Two electrons in an elliptic quantum dot in a magnetic field

Two electrons in a trap with frequencies 1 and 3, and a magnetic field of cyclotron frequency 1, have the relative Hamiltonian H = p² + ¼[1.25x² + 9.25y²] − 0.5L + λ/r on ℝ², in oscillator units, with λ = 6 and L the angular momentum. E₁ ≤ E₂ ≤ … are its triplet levels that are odd under inversion.

Bounds, including ρ, are rounded outwards (lower ones down, upper ones up), and the starting bound on E₉ is lowered by a further 0.001. Gaps come from the printed numbers.

At λ = 0 the modes have frequencies ½[√(4² + 1²) ∓ √(2² + 1²)], so the levels 0.943519(i + ½) + 3.179587(j + ½), with i + j odd, begin with 3.0051 at (1, 0), 4.8921 at (3, 0), 5.2411 at (0, 1), 6.7791 at (5, 0), 7.1282 at (2, 1), 8.6662 at (7, 0), 9.0152 at (4, 1), 9.3642 at (1, 2) and 10.5532 at (9, 0). The tangent 6/r ≥ 9/2.5 − 3r²/2.5³ takes 0.7680 off each squared trap frequency, leaving modes 0.4542 and 3.0426. So E₁ ≥ 5.802 from 3.6000 + 1.5 × 0.4542 + 0.5 × 3.0426 and E₂ ≥ 6.711 from 3.6000 + 3.5 × 0.4542 + 0.5 × 3.0426.

Trial functions are rᵏ exp(ilθ) exp(−0.45r²), with θ the angle from the x axis and |l| ≤ k ≤ D. H sends rᵏ to (l² − k²)rᵏ⁻² + λrᵏ⁻¹ + (1.8k + 1.8 − 0.5l)rᵏ + (1.5025 − 2 cos²θ)rᵏ⁺², and between l = −1, 1 and 3, cos²θ has diagonal 1/2, 1/2, 1/2 and couplings 1/4 and 1/4.

Levels rise with λ, and if Eₙ₊₁ ≥ ρ, a state with mean η < ρ and variance σ² proves Eₙ ≥ η − σ²/(ρ − η). So start from E₉ ≥ 10.552, and raise λ while the Ritz value of E₈ (D = 28) stays under that.
λ | Ritz values just below η | η − σ²/(ρ − η) | from here on
2 | 7.73, 8.25, 9.51, 9.95 | 10.4954 − (3.5×10⁻⁵)/(10.552 − 10.4954) | E₈ ≥ 10.494
3 | 7.60, 8.20, 8.82, 9.92 | 10.4094 − 0.00023/(10.494 − 10.4094) | E₇ ≥ 10.406
4 | 6.97, 8.20, 8.67, 9.38 | 10.32815 − 0.00181/(10.406 − 10.32815) | E₆ ≥ 10.304
5.6 | 6.10, 7.70, 9.02, 9.38 | 10.2679 − (7.9×10⁻⁶)/(10.304 − 10.2679) | E₅ ≥ 10.267
6 | 6.28, 7.87, 9.20 | 9.5569 − 0.00021/(10.267 − 9.5569) | E₄ ≥ 9.556

At λ = 6, take ρ = 9.556. On the lowest three Ritz vectors, each negative eigenvalue μ of H − ρ against (H − ρ)² gives one of Lehmann's lower bounds ρ + 1/μ, from E₃ down. E₁'s gap is relative to its Coulomb shift 3.27.
D | functions | E₃ | E₂ | E₁ | σ² for E₁ | gap | time
4 | 12 | [6.53, 9.88] | ≤ 9.617 | ≤ 6.744 | 1.9 | – | 10 ms
6 | 24 | [6.73, 9.44] | [4.89, 8.63] | [0.67, 6.43] | 0.86 | 176% | 20 ms
8 | 40 | [7.74, 9.28] | [7.06, 8.20] | [6.06, 6.33] | 0.35 | 8.3% | 20 ms
12 | 84 | [9.00, 9.22] | [7.64, 7.92] | [6.268, 6.282] | 0.035 | 0.43% | 40 ms
16 | 144 | [9.117, 9.203] | [7.844, 7.877] | [6.27844, 6.27907] | 0.0020 | 0.019% | 80 ms
24 | 312 | [9.19906, 9.20004] | [7.872870, 7.872968] | [6.27896651, 6.27896729] | 2.5×10⁻⁶ | 2.4×10⁻⁵% | 0.22 s
32 | 544 | [9.2000189, 9.2000212] | [7.87296122, 7.87296135] | [6.278967203, 6.278967204] | 1.7×10⁻⁹ | 3.1×10⁻⁸% | 0.48 s
For E₁ alone, ρ = 6.711 would have served too. E₁'s trial state has weights 0.0003, 0.0031, 0.0299, 0.1860, 0.4117, 0.2524, 0.0876, 0.0228, 0.0050, 0.0010, 0.0002 in l = −7, −5, −3, −1, 1, 3, 5, 7, 9, 11, 13, and under 0.0001 in each other l.